Searching for the best lower bound from a fixed number of operators: 6 electrons in 5 orbitals of diazomethane with its C–H5 bond stretched to 1.20 Å

Diazomethane (CH₂N₂, SMILES C=[N+]=[N-], with its heavy atoms numbered from the left), with its C–H5 bond stretched from 1.07 to 1.20 Å. Bond lengths in Å: N2–N3 1.13; C–H4 1.07. We keep 6 electrons in 5 localized RHF/cc-pVDZ orbitals, and freeze the other 16. Filled in the mean field: 1 = σ(C–H4), 2 = π(N2–N3), 3 = σ(C–H5). Empty: 4 = σ*(C–H5), 5 = σ*(C–H4).

Let a_p and b_p remove an up and a down electron from orbital p, and E_pq = a_p†a_q + b_p†b_q. Then H = Σ h_pq E_pq + ½ Σ (pq|rs) (E_pq E_rs − δ_qr E_ps) is defined by these rounded integrals, with h_pq = h_qp and (pq|rs) = (qp|rs) = (rs|pq). Any others are set to zero. That can drop small repulsion integrals, apart from their mean field, which we add to h. With that and the rounding, this H is only a model of the active space. Energies are in millihartree.
h11 = −2620, h22 = −1975, h33 = −2505, h44 = −1767, h55 = −1696, h13 = −123, h14 = −20, h15 = −232, h34 = −256, h35 = −20, h45 = −32
(11|11) = 702, (11|22) = 223, (11|33) = 385, (11|44) = 396, (11|55) = 643, (22|22) = 577, (22|33) = 220, (22|44) = 217, (22|55) = 220, (33|33) = 654, (33|44) = 613, (33|55) = 392, (44|44) = 625, (44|55) = 402, (55|55) = 644
(12|12) = 3, (13|13) = 14, (14|14) = 19, (15|15) = 151, (23|23) = 3, (24|24) = 2, (25|25) = 2, (34|34) = 154, (35|35) = 19, (45|45) = 20
(11|13) = 12, (11|14) = −11, (11|15) = 13, (11|34) = 99, (11|35) = 30, (22|13) = −6, (22|14) = −8, (22|15) = 28, (22|34) = 31, (22|35) = −9, (22|45) = −14, (33|13) = 21, (33|14) = 30, (33|15) = 88, (33|34) = 12, (33|35) = −9, (33|45) = −3, (44|13) = 15, (44|14) = 24, (44|15) = 95, (44|34) = −4, (44|35) = −10, (44|45) = −8, (55|13) = 8, (55|14) = −11, (55|15) = −5, (55|34) = 103, (55|35) = 24, (55|45) = −5
(12|25) = 2, (13|14) = 14, (13|15) = 14, (13|34) = 12, (13|35) = 11, (13|45) = 11, (14|15) = 6, (14|34) = −5, (14|35) = 10, (14|45) = 15, (15|34) = 40, (15|35) = −8, (15|45) = −12, (23|24) = 2, (34|35) = 3, (34|45) = −11, (35|45) = 16

E₀ is the lowest energy of this finite-basis H for 6 electrons with total spin 0. ⟨H⟩ is linear in the moments γ_pq = ⟨E_pq⟩ and Γ(pq|rs) = ⟨E_pq E_rs⟩ − δ_qr γ_ps, the spin-free one- and two-electron reduced density matrices (RDMs). As H is real, we can take the state to be real, with γ_pq = γ_qp and Γ(pq|rs) = Γ(rs|pq) = Γ(qp|sr). Minimizing ⟨H⟩ over all values of the moments that meet a chosen set of necessary conditions is a semidefinite program, and gives a lower bound (the variational 2-RDM method, or bootstrap).

Our operators are the excitations E_pq, the triplet excitations M_pq = √6 b_p†a_q, the singlet pairs S_pq = b_q a_p + b_p a_q, the triplet pairs T_pq = √6 a_q a_p, the hole pairs S† and T†, and c_p = √2 a_p and c†. The square roots only clear fractions. Averaging a state over all directions of its spin leaves γ and Γ unchanged, so we always do so, for trial states too. Then γ and Γ determine the averages of our operators' products. Normal ordering gives
⟨E_pq†E_rs⟩ = δ_pr γ_qs + Γ(qp|rs)
⟨M_pq†M_rs⟩ = 3δ_pr γ_qs − Γ(qp|rs) − 2Γ(qs|rp)
⟨T_pq†T_rs⟩ = Γ(pr|qs) − Γ(ps|qr)
For holes, add 2δ_pq w_rs + 2δ_rs w_pq − δ_ps w_rq − δ_rq w_ps to each Γ(pq|rs), where w = δ − γ.

The N-representability conditions that we impose are:
- Sum rules, two for the number of electrons and one for the total spin: Σ γ_pp = 6, Σ_r Γ(pq|rr) = 5γ_pq and Σ_r Γ(pr|rq) = −γ_pq.
- Box bounds: 0 ≤ γ_pp ≤ 2, 0 ≤ Γ(pp|qq) ≤ 4, and any other γ is within ±1 and Γ within ±2.
- ⟨A†A⟩ ≥ 0 for each single operator A above.
- The square O†O has ⟨O†O⟩ ≥ 0 for every real combination O of the operators in a chosen basis, so that their moment matrix ⟨A†B⟩ is positive semidefinite. It has a block for each type of operator, and the constant 1 counts as type E. Complete blocks give the P (S, T), Q (S†, T†) and G (E, M) conditions.

This H is small enough to diagonalize, so we do that first. To make a trial state, we take the main kets of the exact lowest state, and optimize and round their amplitudes. This trial state, which we don't normalize, gives an upper bound. In its kets, pq creates the singlet pair a_p†b_q† + a_q†b_p†, and pp creates a_p†b_p†.
ψ = 500|11 22 33⟩ − 52|11 22 44⟩ − 42|22 33 55⟩ − 9|15 22 34⟩ + 5|22 44 55⟩ − 4|11 22 55⟩ − 4|13 22 44⟩ − 4|13 22 55⟩ − 4|14 22 35⟩ − 4|22 33 44⟩ − 3|11 22 45⟩ − 3|22 33 45⟩
Its energy is U ≈ −9026.401, and its correlation energy, counted from its first ket, is 31. The orbitals hold 1.98, 2.00, 1.98, 0.02 and 0.02 electrons. By the gap we mean U minus the lower bound, and by a gain or loss a rise or fall of the lower bound. We also solve with complete blocks beforehand, and use that bound and E₀ to judge our progress and decide when to stop.

We start with the operators that come nearest to annihilating ψ, those whose ⟨A†A⟩ in ψ is under 0.1 times its average over all states with this number and spin:
Block E: all but the constant, E11, E22, E33, E41, E42, E43, E51, E52 and E53
Block M: all but M41, M42, M43, M51, M52 and M53
Block S: all but S11, S12, S13, S22, S23 and S33
Block S†: all but S44†, S45† and S55†
Block T: all but T12, T13 and T23
Block T†: all but T35† and T45†
Block c: c4, c5
Block c†: c1†, c2†, c3†
The bound is then −9981.

We may add 15 operators, and want the smallest gap. We first choose them greedily. At each step we look for single operators or small groups that would rule out the current minimizer, and shortlist them, mainly by cheap estimates that use ψ. We try each candidate by solving again, and keep the one that raises the bound most per operator. Those that we show or work through are picked afterwards: the winner, and a sample that favours large gains and violations. Choices are made before rounding, and ties or very near ties are broken arbitrarily. Gains, losses and computed bounds follow from the rounded gaps, so a very small gain or loss shows as zero. Moments, matrix entries, weights and other diagnostics are each rounded from unrounded values, so they can disagree in the last digits, or show as zero when small. Numbers are computed in floating point unless they are called proved. Proved bounds are rounded outwards, and the windows between them come from the printed numbers, as do percentages. By the minimizer we mean the optimal moments, taken near their analytic centre if they aren't unique.

The dual solution is a certificate: it writes ⟨H⟩ as the bound plus nonnegative terms, such as weighted squares. A term's slack is its value in ψ, so the slacks add up to the gap and show where the bound, or ψ, falls short. In a tight certificate, an operator's square can therefore have a large weight only if the operator nearly annihilates ψ. A certificate's split into squares isn't unique, so squares that we quote in different places can come from different splits.

Step 1. The gap is 955. We try 34 candidates, and show 12.
Terms with most slack, taking at most one from each block: 151(2 + Γ(15|15)) has 277; 154(2 + Γ(34|34)) has 276.
(a) The minimizer has Γ(14|34) = 2 (0.02 in ψ; coefficient −10 in ⟨H⟩, counting every term with this moment) and Γ(14|35) = −2 (0.00 in ψ; coefficient 20 in ⟨H⟩). For A = M14, B = M15 and C = M43,
⟨A†A⟩ = 3γ44 − 2Γ(11|44) − Γ(14|41) = 0
⟨A†B⟩ = 3γ45 − 2Γ(11|45) − Γ(14|51) = 0, ⟨B†B⟩ = 3γ55 − 2Γ(11|55) − Γ(15|51) = 0
⟨A†C⟩ = −3Γ(14|34) = −6, ⟨B†C⟩ = −2Γ(14|35) − Γ(15|34) = 6, ⟨C†C⟩ = 3γ33 − 2Γ(33|44) − Γ(34|43) = 6
So O = A − B + C has ⟨O†O⟩ = −18, against 5.8 in ψ.
Adding M43 would constrain Γ(34|34), Γ(15|34), Γ(14|35), Γ(14|34) and Γ(34|35), whose box-bound terms have slack 276 + 156 + 40 + 20 + 12 = 504. It gains 387.
(b) The minimizer has Γ(14|15) = −2 (−0.01 in ψ; coefficient 12 in ⟨H⟩), Γ(15|15) = −2 (−0.17 in ψ; coefficient 151 in ⟨H⟩), γ11 = 2, γ44 = 0, γ45 = 0, γ55 = 0, Γ(14|41) = 0, Γ(14|51) = 0 and Γ(15|51) = 0. For O = E14 + E15 + E51,
⟨O†O⟩ = [γ44 + Γ(14|41)] + [γ55 + Γ(15|51)] + [γ11 + Γ(15|51)] + 2[γ45 + Γ(14|51)] + 2Γ(14|15) + 2Γ(15|15) = 0.00 + 0.00 + 2.00 + 0.00 − 4.00 − 4.00 = −6.00, against 1.6 in ψ.
Adding E51 would constrain Γ(15|15), Γ(15|34), Γ(15|35) and Γ(14|15), whose box-bound terms have slack 277 + 156 + 32 + 24 = 489. It gains 494.
(c) The minimizer has γ14 = −1 (0.00 in ψ; coefficient −40 in ⟨H⟩). For O = E14 + 0.6,
⟨O†O⟩ = [γ44 + Γ(14|41)] + 0.36 + 1.2γ14 = 0.00 + 0.36 − 1.20 = −0.84, against 0.36 in ψ.
Adding the constant gains 4.
Gains from other candidates: E33 → 4; E53 → 123; M41 → 238; M51 → 408; S11 → 352; S44† → 355; S45† → 120; S55† → 364; c5† → 2.
We keep E51, which moves an electron from σ(C–H4) to σ*(C–H4). To see why E15 and E51 go together, note that E15|22 33 55⟩ = E51|11 22 33⟩. These kets have amplitudes −42 and 500 in ψ, so they cancel in E15 + 0.084 E51. Its square averages to 0.0017 in ψ, against 0.016 for E15 alone. The new certificate has E51 in the square of E15 + 0.53 E34 + 0.19 E51 − 0.11 E35 + …, with weight 394, and its cross terms with E51 supply all of the coefficient 151 of Γ(15|15) in ⟨H⟩.

In tables, O combines the new operators, and perhaps some already in the basis, so that its square has a negative average at the minimizer.

Step 2. The gap is 461. We try 24 candidates, and show 10.
Terms with most slack: 154(2 + Γ(34|34)) has 276.
The off-diagonal moments that lower the minimizer's energy most, relative to ψ, are Γ(34|34) = −2 (−0.21 in ψ; coefficient 154 in ⟨H⟩), Γ(14|35) = −2 (0.00 in ψ; coefficient 20 in ⟨H⟩), Γ(14|14) = −2 (−0.02 in ψ; coefficient 19 in ⟨H⟩) and Γ(35|35) = −2 (−0.02 in ψ; coefficient 19 in ⟨H⟩).
The minimizer has Γ(14|35) = −2 (0.00 in ψ; coefficient 20 in ⟨H⟩). For A = T13† and B = T45†,
⟨A†A⟩ = 6 − 3γ11 − 3γ33 + Γ(11|33) − Γ(13|31) = 0.00
⟨A†B⟩ = Γ(14|35) − Γ(15|34) = −1.84, ⟨B†B⟩ = 6 − 3γ44 − 3γ55 + Γ(44|55) − Γ(45|54) = 5.91
So O = A + 0.3B has ⟨O†O⟩ = −0.57, against 0.57 in ψ.
Adding T45† would constrain Γ(14|35), whose box-bound term has slack 40. It gains 32.
Other candidates:
add | O | ⟨O†O⟩ | in ψ | gain
E41 | E14 + E35 + E41 | −6.0 | 1.9 | 96
E42 | E24 + 0.6 E42 | −1.7 | 0.71 | 3
E43 | E14 − E35 − E43 | −6.0 | 1.9 | 312
M42 | M24 − 0.6 M42 | −5.0 | 2.1 | 3
M43 | M14 − M35 + M43 | −18 | 5.8 | 340
M53 | M35 − 0.6 M53 | −5.1 | 2.1 | 91
S22 | S55 + 0.6 S22 | −3.4 | 1.5 | 7
S33 | S33 + S44 + S45 | −12 | 3.1 | 327
S44† | S13† − S22† − S44† | −12 | 3.9 | 339
We keep M43, which moves an electron from σ(C–H5) to σ*(C–H5) and flips its spin. Note that M34|11 22 44⟩ = −M43|11 22 33⟩. These kets have amplitudes −52 and 500 in ψ, so they cancel in M34 − 0.1 M43. Its square averages to 0.0011 in ψ, against 0.065 for M34 alone. The new certificate has M43 in the square of M34 − 0.2 M43 + 0.19 M15 − 0.16 M31 + …, with weight 129, and its cross terms with M43 supply all of the coefficient 154 of Γ(34|34) in ⟨H⟩.

Steps 3 to 10, showing only what we keep:
step | gap | add | O | ⟨O†O⟩ | in ψ | gain
3 | 120.7 | S55† | S22† + 0.6 S55† | −3.4 | 1.4 | 56.1
4 | 64.6 | M41 | M14 − 0.6 M41 | −5.1 | 2.1 | 44.0
5 | 20.62 | E43 | E15 + E34 + 0.3 E43 + 0.2 E51 | −0.12 | 0.072 | 6.27
6 | 14.35 | S44† | S22† + 0.6 S44† | −3.4 | 1.4 | 5.82
7 | 8.53 | S11 | S55 + 0.1 S11 | −0.040 | 0.0018 | 4.08
8 | 4.45 | M51 | M15 + M34 − 0.2 M43 − 0.1 M51 | −0.083 | 0.046 | 1.76
9 | 2.686 | S33 | S44 + S55 + 0.1 S11 + 0.1 S33 | −0.038 | 0.0028 | 0.842
10 | 1.844 | E11, E33 | E44 − 0.9 E11 + 0.9 E33 − 0.8 E55 − 0.7 E45 − 0.6 E31 | −0.0058 | 0.0062 | 0.868

With 11 operators added, the bound is −9027.377 and the gap is 0.976. We stop here, because the gap is already small enough. From now on we allow only 11 operators, instead of 15.

Later choices can make earlier ones redundant, so we next try swaps. We take out each of the added operators in turn, try up to 20 likely others in its place, and list the best of them. For up to seven rounds we make the best swap, unless it gains very little. After the first round, a table may show only the best swap and a random sample of the others.

Swap 1. The gap is 0.976.
Terms with most slack: the square of E11 − E33 − 0.97 E44 + 0.97 E55 + … with weight 83 has 0.31; the square of M55 + M11 + 0.94 M15 − 0.8 M44 + … with weight 25 has 0.17.
take out | gap without it | put in | gap then
E11 | 1.823 | 1 | 0.988
E33 | 1.822 | 1 | 0.983
E43 | 13.06 | E53 | 13.01
E51 | 10.44 | M53 | 10.35
M41 | 1.059 | E41 | 0.912
M43 | 2.992 | S13 | 1.753
M51 | 2.512 | S13 | 1.631
S11 | 1.427 | E53 | 1.282
S33 | 1.503 | E53 | 1.335
S44† | 5.55 | M42 | 1.555
S55† | 5.51 | M52 | 1.519
Without M41, the minimizer has Γ(34|34) = −0.209 (−0.206 in ψ; coefficient 154 in ⟨H⟩) and Γ(15|43) = 0.0109 (0.0101 in ψ; coefficient 80 in ⟨H⟩). For A = E34, B = E15, C = E43 and D = E41,
⟨A†A⟩ = γ44 + Γ(34|43) = 0.02386
⟨A†B⟩ = Γ(15|43) = 0.01094, ⟨B†B⟩ = γ55 + Γ(15|51) = 0.0165
⟨A†C⟩ = Γ(34|34) = −0.20927, ⟨B†C⟩ = Γ(15|34) = −0.0576, ⟨C†C⟩ = γ33 + Γ(34|43) = 1.977
⟨A†D⟩ = Γ(14|34) = 0.0200, ⟨B†D⟩ = Γ(14|15) = −0.014, ⟨C†D⟩ = γ13 + Γ(14|43) = 0.002, ⟨D†D⟩ = γ11 + Γ(14|41) = 1.96
So O = A − 0.34B + 0.1C − 0.013D has ⟨O†O⟩ = −0.00016, against 0.00031 in ψ.
We swap M41 for E41.

Swap 2. The gap is 0.912.
take out | gap without it | put in | gap then
E11 | 1.766 | 1 | 0.926
E33 | 1.768 | 1 | 0.917
E41 | 1.059 | E53 | 0.975
E43 | 13.41 | M41 | 13.03
E51 | 10.75 | S13 | 10.39
M43 | 2.203 | S13 | 1.730
M51 | 2.058 | S13 | 1.616
S11 | 1.309 | E53 | 1.162
S33 | 1.419 | E53 | 1.230
S44† | 5.43 | M42 | 1.442
S55† | 5.42 | M52 | 1.425
These swaps would gain very little, if anything, so we stop.

A greedy search favours the blocks that it has already opened. So for each block that lacks more than 5 operators at the start, we also try filling it first, and using the others only once it stops gaining. In both stages we undo any last steps that gain little per operator. These are the operators picked, with the gap after each:
Block E first: E51 → 461; E43 → 148.5; E41 → 75.4; E53 → 38.9; E52 → 34.9; E42 → 30.9; E11 and E33 → 27.93; S44† → 14.49; S55† → 3.71; M43 → 2.712.
Block M first: M51 → 547; M43 → 234.8; M53 → 82.1; M41 → 37.2; M52 → 33.2; M42 → 29.21; E43 → 17.20; E51 → 12.66; S55† → 7.18; S11 → 3.58; S33 → 2.350.
Block S first: S11 → 603; S33 → 266.3; S13 → 135.2; S22 → 127.3; E43 → 16.74; E51 → 7.83; S44† → 3.98; S55† → 2.759; M43 and M51 → 1.699; S45† → 1.590.
We also try a beam search, with a tighter shortlist. It extends each basis by only its most promising candidates, and keeps the best four such bases of each size, counting those with equal gaps as one. It picks these, with the gap after each: E43 → 483; S55† → 132.3; M41 → 31.0; S44† → 16.00; E51 → 11.30; S45† → 6.24; S33 → 3.50; S11 → 2.731; M43 and M51 → 1.701; S13 → 1.553.

We can also work downwards, by completing blocks and then repeatedly dropping the new operators that the certificate needs least, until few enough are left:
blocks completed | new operators | gap with them all | left after pruning | gap
all | 35 | 0.723 | E11, E33, E41, E43, E51, E53, M43, M51, S11, S44†, S55† | 1.230

The best choice that we kept is E11, E33, E41, E43, E51, M43, M51, S11, S33, S44† and S55†, with a gap of 0.912 against the greedy 0.976. It has 10 operators in common with the greedy choice.

Completing every block, which gives all of P, Q and G, would leave a gap of 0.723. Adding the T1 and T2 conditions as well, ⟨O†O + OO†⟩ ≥ 0 for every cubic O, would leave 0.055.

The sum-of-squares certificate for the conditions that we chose, rounded to rational numbers and verified in exact arithmetic, proves E₀ ≥ −9027.314. These are some of its main squares:
weight | operator | slack
454 | E15 + 0.13 E34 − 0.11 E35 + 0.09 E51 + … | 0.11
383 | E34 + 0.11 E43 + 0.09 E55 − 0.08 E44 + … | 0.08
87 | E33 − E11 − 0.98 E55 + 0.98 E44 + … | 0.30
54 | S33† + 0.33 S11† − 0.16 S13† + 0.14 S15† + … | 0.04
42 | S55 + 0.37 S44 + 0.2 S34 + 0.14 S45 + … | 0.04
41 | M15 + 0.7 M34 − 0.11 M44 + 0.11 M11 + … | 0.01
Since E15 takes an electron from the nearly empty σ*(C–H4), it nearly annihilates ψ, and its square averages to only 0.016 there.
Note that E34|11 22 44⟩ = E43|11 22 33⟩. These kets have amplitudes −52 and 500 in ψ, so they cancel in E34 + 0.1 E43. Its square averages to 0.0018 in ψ, against 0.023 for E34 alone.
The sum E33 + E44 counts the electrons in σ(C–H5) and σ*(C–H5) together, and that number fluctuates much less than its parts: its variance is 0.00089 in ψ, against 0.044 for E33 alone.

With the trial state, we have proved −9027.314 ≤ E₀ ≤ −9026.401, a window of 0.913, or 2.9% of ψ's correlation energy. Our earlier diagonalization gave E₀ ≈ −9026.456, so the lower bound is off by 0.858 and the upper by 0.055.